Error bounds on the dipole moment μ_z of triplet TiC

TiC has a bond of 1.66 Å, with z pointing from Ti to C. Ĥ is the Coulomb Hamiltonian of 8 electrons (20 more are frozen) in 9 orbitals: 7σ² 3π⁴ 8σ¹ 9σ¹ of Hartree–Fock (ROHF) in def2-TZVP, and the lowest 4 of the 5 virtual combinations closest to the MINAO space. Its rounded integrals define a finite-basis problem, not the continuum one. Energies are in mEh, with totals counted from E(ROHF) = −886.038 Eh. The spin-averaged Fock levels are 7σ −680 (80% on C), 3π −329 (56% on C), 8σ −137 (54% on C), 9σ −108 (93% on Ti), 1δ 144 (100% on Ti) and 4π 198 (56% on Ti). Percentages are uncertified weights of orbitals on atoms and, below, of vectors in excitations i → a of the ROHF determinant (only the largest are listed).

ψ is the lowest of 1856 ³A₁ states (in C₂v), and A is the dipole moment μ_z, Σqz over all charges q, about the centre of nuclear charge (in D). Operators are projected on these states. Enclose ⟨A⟩ in ψ from the means E, a and standard deviations σ, Δ of Ĥ, A in trial states φ: configuration interaction truncated by excitation rank. A sharp floor under the second level may be used. Bounds are rounded outwards. Widths are taken from the printed bounds; other table entries, intermediate steps and diagnostics use unrounded values.

As an exception, ratios quoted in the text come from the printed numbers. Bounds on sin θ are rounded up, and the worst-case cos θ down.

The one-electron matrix of A has the rounded eigenvalues −7.38, −5.97 (×2), −1.23, 1.66 (×2), 1.71 (×2), 4.62, and the frozen electrons add 17.95. Filling the unrounded ones from either end with 5 up spins and 3 down spins gives A₋ = −20.3 ≤ A ≤ A₊ = 37.4. Shell by shell, ROHF gives 17.953 (frozen electrons) − 2×5.398 (7σ) − 4×3.016 (3π) − 3.108 (8σ) + 4.512 (9σ) ≈ −3.50. The determinant's Δ² = 4×3.72² (3π → 4π) + 2.82² (7σ → 8σ) + 1.03² (7σ → 9σ) ≈ 8.0², and its σ² = 324² is 82% 3π² → 4π² and 12% 7σ 3π → 8σ 4π. The second ³A₁ level (54% 8σ → 1δ), rounded down, is β = −62. A verified Cholesky factorization of Ĥ − β plus a rank-one term proves that only ψ lies below it (this step needs the whole matrix, and is not timed below).

Write ψ = φ cos θ + χ sin θ, with χ ⊥ φ. Any admixture of levels above β adds to the spread of φ's energy, so (Temple, Eckart) tan θ ≤ σ/(β − E), which for CISDTQ is 22.11/(−62 + 107.8): at worst, sin θ = 0.4348 and cos θ = 0.9005. If B ⪰ 0 has mean b in φ, Cauchy–Schwarz gives ⟨B⟩ ≥ ⟨ψ|B|φ⟩²/b ≥ (b cos θ − Δ sin θ)²/b for a positive bracket (Weinhold). Here a = −2.73 and Δ = 5.440. For B = A + 20.3 the bracket is 17.57×0.9005 − 5.440×0.4348 = 13.46, so ⟨A⟩ ≥ −20.3 + 13.46²/17.57 ≈ −10.0. For B = 37.4 − A the bracket is 40.13×0.9005 − 5.440×0.4348 = 33.77, so ⟨A⟩ ≤ 37.4 − 33.77²/40.13 ≈ 9.0.

The same steps for each trial state, with the milliseconds taken to find it, give:
φ | dimension | ms | E | σ | a | Δ | sin θ ≤ | lower | upper
ROHF | 1 | <0.1 | 0.0 | 324 | −3.502 | 8.01 | no bound, as E > β | – | –
CIS | 14 | 0.2 | −0.4 | 324 | −3.485 | 8.01 | no bound, as E > β | – | –
CISD | 142 | 1 | −97.9 | 119 | −2.63 | 5.89 | 0.958 | A₋ | 36.6
CISDT | 612 | 19 | −101.3 | 93.2 | −3.02 | 5.75 | 0.922 | −20.2 | 34.8
CISDTQ | 1308 | 210 | −107.8 | 22.1 | −2.73 | 5.44 | 0.435 | −10.0 | 9.0
CISDTQ5 | 1746 | 480 | −108.1 | 0.660 | −2.76 | 5.40 | 0.0144 | −2.92 | −2.59

The ROHF value, −3.502, is first excluded by CISDTQ5, and that proves that correlation in this space raises ⟨A⟩ by 0.58 to 0.92 D. ⟨A⟩ is negative, as CISDTQ5 is the first to prove, so that the C end is the negative one. The width at CISDTQ5 is 45% of 0.741, the distance from ROHF's −3.502 to the uncertified true −2.761.

Diagonalization (uncertified) gives E₀ = −108.09 and ⟨A⟩ = −2.761, and locates the slack. For some of the trial states, the table compares the bound on sin θ that an exact E₀ would allow with the true value, and then shows what the error χ is made of and how much it changes ⟨A⟩:
φ | E − E₀ | Eckart's √((E − E₀)/(β − E₀)) | true sin θ | χ | unsigned cosine of χ and (A − a)φ | linear term, sin 2θ ⟨χ, Aφ⟩ | ⟨A⟩ − a
CISDTQ | 0.30 | 0.081 | 0.015 | 89% 5-fold excitations | 0.20 | −0.031 | −0.030
CISDTQ5 | 0.00018 | 0.0020 | 0.00030 | 87% 6-fold excitations | 0.0054 | −1.8×10⁻⁵ | −1.7×10⁻⁵

At CISDTQ5, the bound on sin θ is 48 times the truth: it allows for an error only 46.1 above E₀, while the root-mean-square excitation is 2190. For CISDTQ5, (A − a)φ is 78% singles and χ mainly 6-fold excitations, and taking the two as parallel overstates the linear term 190-fold.

With CISDTQ5's sin θ ≤ 0.0144, other observables are bounded too:
observable | range | ROHF | a | Δ | lower | upper
occupation of 1δ, the number of electrons in that shell | [0, 4] | 0 | 0.018 | 0.175 | 0.012 | 0.024
spatial extent, Σr² over the 8 active electrons, about the centre of nuclear charge (in a₀²) | [30.2, 92.5] | 70.87 | 70.34 | 5.34 | 70.17 | 70.50

Varying Ti–C, with new orbitals, CISDTQ5 gives:
Ti–C | β − E | σ | sin θ ≤ | range | a | Δ | lower | upper
1.50 Å | 67 | 0.764 | 0.0115 | [−17.3, 35.6] | −1.51 | 5.27 | −1.64 | −1.38
1.66 Å | 46 | 0.660 | 0.0144 | [−20.3, 37.4] | −2.76 | 5.40 | −2.92 | −2.59
1.80 Å | 24 | 1.03 | 0.0434 | [−19.9, 39.4] | −3.0 | 5.45 | −3.6 | −2.4
2.00 Å | 7 | 1.42 | 0.194 | [−23.1, 41.2] | −4.4 | 5.54 | −7.2 | −0.6